Band bottom of a tetragonal array of antidots with space group P4₁2₁2

A particle in the infinite continuum has H = −∇²/(4π²) + V. The cell is spanned by perpendicular vectors of lengths 1, 1 and 0.8. With centres in fractional coordinates, V = 0.8 in balls of radius 0.16 centred at (0.1, 1/4, 1/4), (1/4, 0.1, 3/4), (1/4, 0.6, 1/2), (0.4, 3/4, 0), (0.6, 1/4, 1/2), (3/4, 0.4, 0), (3/4, 0.9, 1/4) and (0.9, 3/4, 3/4); and V = 0 elsewhere. Bound its least energy E₀.

Bounds are rounded outwards (lower ones down, upper ones up), and each term in a sum's upper bound is rounded up. Percentage widths come from the printed numbers.

The balls fill f = 8×(4π/3)×0.16³/0.8 ≈ 0.171573 of the cell. So ⟨V⟩ ≈ 0.137258, its variance is σ² ≈ 0.09097, and 0 ≤ E₀ ≤ 0.1373. Wave vectors are listed in the reciprocal basis, so exp(2πi G·r) is periodic for integers G = (h, j, l), and |G|² = h² + j² + 1.5625l². The ground state is periodic, and every wave but the constant has kinetic energy t = |G|² ≥ 1. Temple's bound is ⟨V⟩ − σ²/(1 − ⟨V⟩) ≥ 0.031. Capping all those t at 1 lowers H to 1 + V minus the projector on the constant. So E is a lower bound if 1 + V − E is positive, with harmonic mean at least 1. At E = 0.0797 that mean is 1/(0.171573/1.7203 + 0.828427/0.9203) ≈ 1.00010.

The Fourier coefficients are V(G) = V f F S, where F = 3(sin x − x cos x)/x³ at x = 2π|G| × radius, and S is the mean of exp(−2πi G·r) over the centres. Let w sum |V(G)|² over a set of equivalent G, so that by Parseval the w total σ². Among the first shells, it vanishes for (1, 0, 0), (0, 0, 1) and (1, 1, 0). Off the constant, H ≥ t, so by the Schur complement any E below 1 with Σ w/(t − E) ≤ ⟨V⟩ − E is a lower bound. Try E = 0.1195, with F and w calculated from unrounded values:

G | count | t | x | F | S | w | w/(t − 0.1195) ≤
(1, 0, 1) | 8 | 2.5625 | 1.61 | 0.764 | 0.103 + 0.103i | 0.00187 | 0.00077
(1, 1, 1) | 8 | 3.5625 | 1.90 | 0.683 | −0.405i | 0.01151 | 0.00335
(2, 0, 0) | 4 | 4 | 2.01 | 0.650 | −0.345 | 0.00380 | 0.00098
(2, 1, 0) | 8 | 5 | 2.25 | 0.578 | −0.476 | 0.01138 | 0.00234
(2, 0, 1) | 8 | 5.5625 | 2.37 | 0.540 | −0.238 + 0.238i | 0.004963 | 0.00092

The remaining 0.05745, or 63% of σ², has t ≥ 6.25 and adds at most 0.00938. The total, 0.01774, is under ⟨V⟩ − E ≥ 0.01775, so E₀ ≥ 0.1195, which beats 0.0797.

Now keep all waves below t = Λ, and write [g] for a function's matrix in them. Schur's bound subtracts ([V²] − [V]²)/(Λ − E) from [V]. Capping the kinetic energy at Λ replaces [V] by [1/(Λ + V − E)]⁻¹ − Λ + E, since a positive g is at least [1/g]⁻¹. Either way, E is a lower bound if t plus that matrix has no eigenvalue below E.

waves | Λ | Ritz (upper) | Schur | capped | width/(⟨V⟩ − E₀) | time
1 | 1 | 0.138 | 0.042 | 0.079 | 511% | 16 ms
19 | 3.56 | 0.137 | 0.110 | 0.114 | 199% | 23 ms
47 | 6.25 | 0.1295 | 0.1210 | 0.1215 | 69% | 40 ms
153 | 13 | 0.1261 | 0.1243 | 0.1243 | 16% | 0.3 s
395 | 24.25 | 0.12594 | 0.12507 | 0.12509 | 7.4% | 2.3 s
1011 | 45 | 0.12572 | 0.12541 | 0.12542 | 2.6% | 23 s

So 0.12542 ≤ E₀ ≤ 0.12572. The table's percentages take ⟨V⟩ − E₀ as 0.011538. From 153 waves on, the width falls about as Λ^−1.4. The Ritz state has kinetic energy 0.011, and 14% of its weight in the balls, which fill 17%.

Second-order perturbation theory has Σw/t ≈ 0.00073 + 0.00323 + 0.00095 + 0.00228 + 0.00089, plus at most 0.00920. Its energy, in [0.1199, 0.1292], isn't placed on either side of E₀ by these bounds.

At other strengths:

V scaled by | ⟨V⟩ | capped, one wave | E₀ from 395 waves
−1 | −0.1373 | −0.2838 | [−0.1514, −0.1503]
0.25 | 0.0343 | 0.0293 | [0.03351, 0.03357]
1 | 0.1373 | 0.0797 | [0.12509, 0.12594]
4 | 0.5490 | 0.1350 | [0.390, 0.402]